The transverse-field Ising model on a 9-site fragment of the triangular lattice, at Γ = 0.5

With Pauli matrices on 9 sites, H = C − Γ Σ Xᵢ and C = Σ J ZᵢZⱼ over 12 bonds:
J = 2 on 2–4, 2–5, 4–8, 5–8
J = 1 on 1–2, 7–8
J = −1 on 1–4, 3–6, 4–5, 4–7, 5–6, 6–9
Bound the lowest energy E₀.

Bounds are rounded outwards (lower ones down, upper ones up), and the values g(b) are rounded down before they are summed. Errors come from the printed bounds.

C is least, −16, in 2 configurations, such as {2,8} down. So −16 − 9×0.5 = −20.5 ≤ E₀ ≤ −16. Give each site half of its bonds' energy, of size at most ½Σ|J|. Xᵢ anticommutes with that, so E₀ ≥ −2×√(0.5² + 0.5²) − 2×√(0.5² + 1²) − √(0.5² + 1.5²) − 2×√(0.5² + 2.5²) − √(0.5² + 3²) − √(0.5² + 3.5²) ≥ −16.908.

No off-diagonal element is positive, so E₀ ≥ min Hψ/ψ over configurations, for any ψ > 0 (Barta). Take ψ = r^(C/2) with r = 0.63. If flipping site i raises C by 2bᵢ, then Hψ/ψ = Σ g(bᵢ) with g(b) = −b/2 − 0.5×0.63ᵇ, which is at least −3.52 at b = 7, −3.032 at 6, −2.55 at 5, −2.079 at 4, −1.626 at 3, −1.199 at 2, −0.815 at 1, −0.5 at 0, −0.294 at −1, −0.26 at −2, −0.5 at −3, −1.175 at −4, −2.539 at −5, −4.997 at −6, −9.194 at −7. The worst configuration at each value of C:
C | configurations | down spins of the worst | Hψ/ψ
−16 | 2 | {2,8} | g(7) + g(6) + 2g(5) + g(3) + 2g(2) + 2g(1) ≥ −17.306
−14 | 6 | {1,3…7} | g(7) + g(6) + 2g(5) + 2g(2) + 2g(1) + g(−1) ≥ −15.974
−12 | 10 | {1,4,5,6,7} | g(7) + g(6) + 2g(5) + 2g(2) + 3g(−1) ≥ −14.932
−10 | 14 | {2,6,8} | g(7) + 2g(5) + g(4) + 2g(2) + 2g(−1) + g(−3) ≥ −14.185
−8 | 14 | {1,4,5,6} | g(6) + 2g(5) + g(3) + g(2) + 3g(−1) + g(−2) ≥ −12.099
−6 | 20 | {2} | g(5) + 2g(3) + 2g(2) + 2g(1) + g(0) + g(−5) ≥ −12.869
−4 | 44 | {2,5,8} | g(5) + 2g(2) + 5g(1) + g(−6) ≥ −14.02
−2 | 76 | {2,4,8} | g(4) + g(3) + 4g(1) + 2g(0) + g(−7) ≥ −17.159
0 | 102 | {1,3,5,6,7} | g(4) + 4g(1) + 2g(0) + g(−1) + g(−7) ≥ −15.827
2 | 94 | {1,5,6,7} | g(4) + 2g(1) + 2g(0) + 3g(−1) + g(−7) ≥ −14.785
4 | 58 | {2,4,6,8} | g(2) + 2g(1) + 2g(0) + 2g(−1) + g(−3) + g(−7) ≥ −14.111
6 | 38 | {1,2,4,5,7,8} | 3g(1) + 2g(0) + g(−1) + g(−4) + 2g(−5) ≥ −9.992
8 | 26 | {3,6} | g(1) + 2g(0) + 3g(−1) + g(−4) + 2g(−5) ≥ −8.95
10 | 8 | {6} | 2g(0) + 3g(−1) + g(−3) + g(−4) + 2g(−5) ≥ −8.635
So Barta's bound is E₀ ≥ −17.306.

The eigenvector certifies −16.49683 ≤ E₀ ≤ −16.49682. It has mean X ≈ 0.22, and weight ≈ 0.85 on the 2 minima of C. Optimized Barta and Rayleigh bounds, with sizes counted after symmetry, and errors from that upper end relative to the 0.49682 that it gains below −16:
  log ψ ∝ C (1 parameter): −17.298 (161%) and −16.266 (46%)
  a weight per bond (7 parameters): −16.739 (49%) and −16.415 (16%)
  + ZᵢZⱼ at distance 2 (15 parameters): −16.530 (6.7%) and −16.475 (4.4%)
  + all ZᵢZⱼ (19 parameters): −16.518 (4.3%) and −16.484 (2.6%)
  + any function of each bᵢ (29 parameters, 0.1 s): −16.5032 (1.3%) and −16.4943 (0.51%)
Minimizing ⟨H⟩ subject only to ⟨O†O⟩ ≥ 0 needs no enumeration. It gives −16.564 (14%; 63 moments) with O spanned by 1 and single Paulis, −16.564 (14%; 115 moments) with bond ZZ too and −16.4988 (0.40%; 547 moments, 0.2 s) with all bond strings.

The two simple lower bounds at other fields, each retuned:
Γ | anticommutation ≥ | r | Barta ≥ | E₀ ≤
0.25 | −16.25 | 0.57 | −16.54 | −16.12
1 | −19.06 | 0.703 | −19.30 | −17.91
3 | −32.43 | 0.8433 | −31.68 | −29.88
10 | −91.89 | 0.9498 | −91.42 | −90.65